Freezing one spin at a time: a lower bound for an 11-site piece of the triangular lattice in the attractive Hubbard model

The sites, with one orbital each, lie on a triangular grid:

   1   2   3   4
 5       6       7
   8   9  10  11

The 14 nearest-neighbour bonds are 1–2–3–4, 8–9–10–11, 1–5, 2–6, 3–6, 4–7, 5–8, 6–9, 6–10 and 7–11. The Hamiltonian is H = −t Σ hᵢⱼ + U Σ nᵢ↑nᵢ↓, where hᵢⱼ = Σσ (c†ᵢσ cⱼσ + h.c.) hops along a bond. Here t = 1 and U = −4, so energies are in units of t.

We bound E₀, the lowest energy of this finite lattice model with six electrons, from below using only 11×11 matrices.

Bounds are rounded outwards (lower ones down, upper ones up), unless marked “about”. Gaps and percentages come from the printed numbers.

The one-electron levels are −2.861, −1.618 (twice), −1.254, −0.618, 0.618 (twice), 1.115, 1.618 and 2 (twice), so six free electrons close a shell below a gap of 0.364. Minimizing the one-body part and the interaction separately gives about −24.19. From above, the best determinant found gives −16.544 and a Lanczos vector of spin 0 over 27,225 determinants gives E₀ ≤ −18.007, a correlation energy of 1.463.

Every multiplet has a state with three electrons of each spin. Write H = H↑ + H↓, where H↑ has the up spins' one-body terms and half of the interaction. The down electrons don't move in H↑ (a Falicov–Kimball model), so its minimum is found by freezing them on three sites, lowering those by 2, and filling the lowest three levels. H↓ has the same minimum. There are 165 patterns, in 47 symmetry classes, and all were bounded in interval arithmetic in <0.01 s. These are the lowest eight and the highest two. A bond is cut if just one of its ends holds a frozen electron.

frozen on | equivalent patterns | bonds cut | moving electrons there | energy ≥
{2, 7, 9} | 2 | 8 | 2.08 | −9.2408
{3, 5, 9} | 4 | 8 | 2.08 | −9.1952
{5, 6, 7} | 1 | 8 | 2.13 | −9.1940
{1, 3, 9} | 4 | 8 | 2.10 | −9.1653
{2, 5, 9} | 2 | 8 | 2.08 | −9.1624
{2, 4, 9} | 4 | 8 | 2.10 | −9.1570
{4, 5, 6} | 4 | 8 | 2.13 | −9.1373
{1, 4, 6} | 2 | 8 | 2.13 | −9.0891
{2, 3, 6} | 2 | 4 | 1.74 | −8.6356
{1, 7, 8} | 2 | 6 | 1.96 | −8.6104

With {2, 7, 9} frozen, the filled levels are −3.709, −2.775 and −2.758, and the next is −1.430. No pattern cuts more than its eight bonds. Before rounding, the filled levels add up to the table's first energy, so E₀ ≥ 2×(−9.2408) = −18.4816. That closes 92% of the distance from −24.19 to the upper bound and leaves 32% of the correlation energy.

Nothing yet makes the frozen and the moving electrons share one density, as the two spins do at Sᶻ = 0 in any multiplet. Adding Σ wᵢ(nᵢ↑ − nᵢ↓) to H↑ and subtracting it from H↓ leaves H unchanged, and keeps the halves mirror images. A moving electron now pays wᵢ and a frozen one −wᵢ. The table gives mean densities per spin and site for the pattern above, each rounded on its own, and tuned values of w, with w₁ = 0.

equivalent sites | frozen | moving | trial state | w
1, 4, 8, 11 | 0 | 0.10 | 0.20 | 0
2, 3, 9, 10 | 1/2 | 0.41 | 0.34 | −0.27
5, 7 | 1/2 | 0.38 | 0.26 | −0.16
6 | 0 | 0.20 | 0.31 | −0.32

lowest patterns now | bonds cut | filled levels' sum ≥ | Σw over the pattern | energy ≥
{2, 7, 9} | 8 | −9.8709 | −0.7 | −9.1709
{1, 3, 9} | 8 | −9.7095 | −0.54 | −9.1695
{1, 4, 6} | 8 | −9.4869 | −0.32 | −9.1669
{1, 4, 9} | 7 | −9.4360 | −0.27 | −9.1660
{2, 4, 9} | 8 | −9.7048 | −0.54 | −9.1648
{4, 6, 8} | 8 | −9.4557 | −0.32 | −9.1357

So E₀ ≥ 2×(−9.1709) = −18.3418, and the gap shrinks by 29%, to 23% of the correlation energy. For other U and electron numbers N the same steps give:

U | N | a lowest pattern at w = 0 | bonds cut | E₀ ≥ | with tuned w | E₀ ≤ (determinant)
0.5 | 6 | {1, 5, 8} | 2 | −11.931 | −11.824 | −11.769
2 | 6 | {1, 5, 8} | 2 | −11.613 | −11.163 | −10.571
4 | 6 | {1, 5, 8} | 2 | −11.457 | −10.793 | −9.433
8 | 6 | {1, 5, 8} | 2 | −11.330 | −10.488 | −8.216
16 | 6 | {1, 5, 8} | 2 | −11.241 | −10.278 | −7.437
−4 | 2 | {6} | 4 | −7.376 | −7.009 | −6.555
−4 | 4 | {3, 9} | 6 | −12.969 | −12.834 | −11.556
−4 | 8 | {2, 5, 7, 9} | 10 | −23.833 | −23.666 | −21.495
−4 | 10 | {1, 3, 7, 8, 10} | 12 | −28.667 | −28.540 | −26.183
−4 | 12 | {1, 3, 4, 8, 9, 11} | 10 | −32.133 | −31.920 | −29.672